Free energy of a mixed-spin Heisenberg cluster of six sites

Quantum spins a, c of size 1 and b, d, e, f of size 1/2 have H = ΣJ S·S′ = a·b + a·e + b·c + c·d + 2 (b·f + d·e + d·f + e·f). With ħ and Boltzmann's constant 1, bound F = −T ln Z at T = 1.

Bounds are rounded outwards (lower ones down, upper ones up), and the gaps between them come from the printed numbers.

There are 3² × 2⁴ = 144 states. With X = S(S + 1) = 2 and 3/4, the means mₙ of Hⁿ over them are m₁ = 0, m₂ = ΣJ²XX′/3 = (4×(3/4)×2 + 4×4×(3/4)²)/3 = 5 and, with one triangle, def, m₃ = (2/3)ΣΠ(JX) − ΣJ³XX′/6 = (2/3)(27/8) − 24/6 = −7/4. Exact integer traces give the next ones as 353/6, −625/12, 2747/3, −33607/24.

Adding angular momenta, b·(a + c) ≥ −3/2, a·e ≥ −1, 2 b·f ≥ −3/2, c·d ≥ −1 and 2 (d·e + d·f + e·f) ≥ −3/2, so H ≥ −13/2. Parallel spins give the ceiling 4.

Z/144 is the mean over the spectrum of φ(x) = exp(−x), whose derivatives alternate in sign. A Gauss, Radau or Lobatto rule replaces the spectrum by a few weighted nodes with the same first K moments. It fixes none, one or both of those two ends as nodes, and the others are the roots of an orthogonal polynomial. By Hermite's remainder it overestimates Z if it has a node at −13/2, and otherwise underestimates it.
K = 2: Radau gives (20/189) φ(−13/2) + (169/189) φ(10/13) ≈ 70.39 + 0.41, so F ≥ −9.230.
   Radau gives (16/21) φ(−5/4) + (5/21) φ(4) ≈ 2.659 + 0.004, so F ≤ −5.949.
K = 3: Lobatto gives 0.046956 φ(−13/2) + 0.7773 φ(−43/84) + 0.17578 φ(4) ≈ 31.23 + 1.30 + 0.003, so F ≥ −8.453.
   Gauss, from the roots of 20x² + 7x − 100, gives 0.4610 φ((−7 − √8049)/40) + 0.5390 φ((−7 + √8049)/40) ≈ 5.173 + 0.068, so F ≤ −6.626.
K = 4: Radau, from the roots of 8394x² − 7427x − 33997, gives 0.021611 φ(−13/2) + 0.56014 φ(−1.6182) + 0.41825 φ(2.503) ≈ 14.37 + 2.83 + 0.03, so F ≥ −7.817.
   Radau, from the roots of 2976x² + 7420x − 6907, gives 0.27767 φ(−3.2151) + 0.60906 φ(0.7219) + 0.11327 φ(4) ≈ 6.916 + 0.296 + 0.002, so F ≤ −6.945.
K = 5: Lobatto, from the roots of 847188x² + 1231734x − 2416993, gives 0.009759 φ(−13/2) + 0.3589 φ(−2.566) + 0.5335 φ(1.112) + 0.09781 φ(4) ≈ 6.49 + 4.67 + 0.18 + 0.002, so F ≥ −7.399.
   Gauss, from the roots of x³ + 0.68456x² − 11.527x − 1.6728, gives 0.18773 φ(−3.6875) + 0.5664 φ(−0.1441) + 0.2459 φ(3.147) ≈ 7.499 + 0.654 + 0.011, so F ≤ −7.069.
K = 6: Radau, from the roots of x³ − 0.56552x² − 10.421x + 3.3902, gives 0.005222 φ(−13/2) + 0.25676 φ(−3.1212) + 0.5417 φ(0.3229) + 0.1963 φ(3.364) ≈ 3.473 + 5.822 + 0.392 + 0.007, so F ≥ −7.242.
   Radau, from the roots of x³ + 3.49740x² − 4.51388x − 8.20112, gives 0.119167 φ(−4.11016) + 0.4268866 φ(−1.13902) + 0.3735228 φ(1.75179) + 0.08042405 φ(4) ≈ 7.264 + 1.333 + 0.065 + 0.001, so F ≤ −7.128.

Twenty traces took <0.01 s. Gaps are relative to −T ln 144 − F, which is 2.18 at the last row's midpoint, and K = 11 is skipped.
K | F ≥ | F ≤ | gap
6 | −7.242 | −7.128 | 5.2%
7 | −7.174 | −7.144 | 1.4%
8 | −7.1597 | −7.1516 | 0.37%
9 | −7.1545 | −7.1528 | 0.078%
10 | −7.15355 | −7.15320 | 0.016%
12 | −7.1532630 | −7.1532551 | 0.00036%
13 | −7.15325696 | −7.15325610 | 3.9×10⁻⁵%
For the lower bound at K = 6, the bond-by-bond floor −10 gives −7.584, and the floor −5.00 from a certified diagonalization gives −7.176.

The susceptibility has χT = tr M²e^(−H/T)/Z, with M = ΣSᶻ. The same rules bound that trace, on the spectrum weighted by M², and it is divided by the opposite bound on Z. The mean of M² over all states is ΣX/3 = 7/3, that of M²H is (2/9)ΣJXX′ = 7/3, and higher powers of H give 505/36, 167/6, 2071/12, 4513/12. With K = 12:
T | F ≥ | F ≤ | χT ≥ | χT ≤
4 | −20.512 | −20.511 | 1.828 | 1.829
2 | −11.173 | −11.172 | 1.480 | 1.481
1 | −7.154 | −7.153 | 1.104 | 1.105
1/2 | −5.725 | −5.721 | 0.79 | 0.81
1/4 | −5.45 | −5.28 | 0.33 | 1.93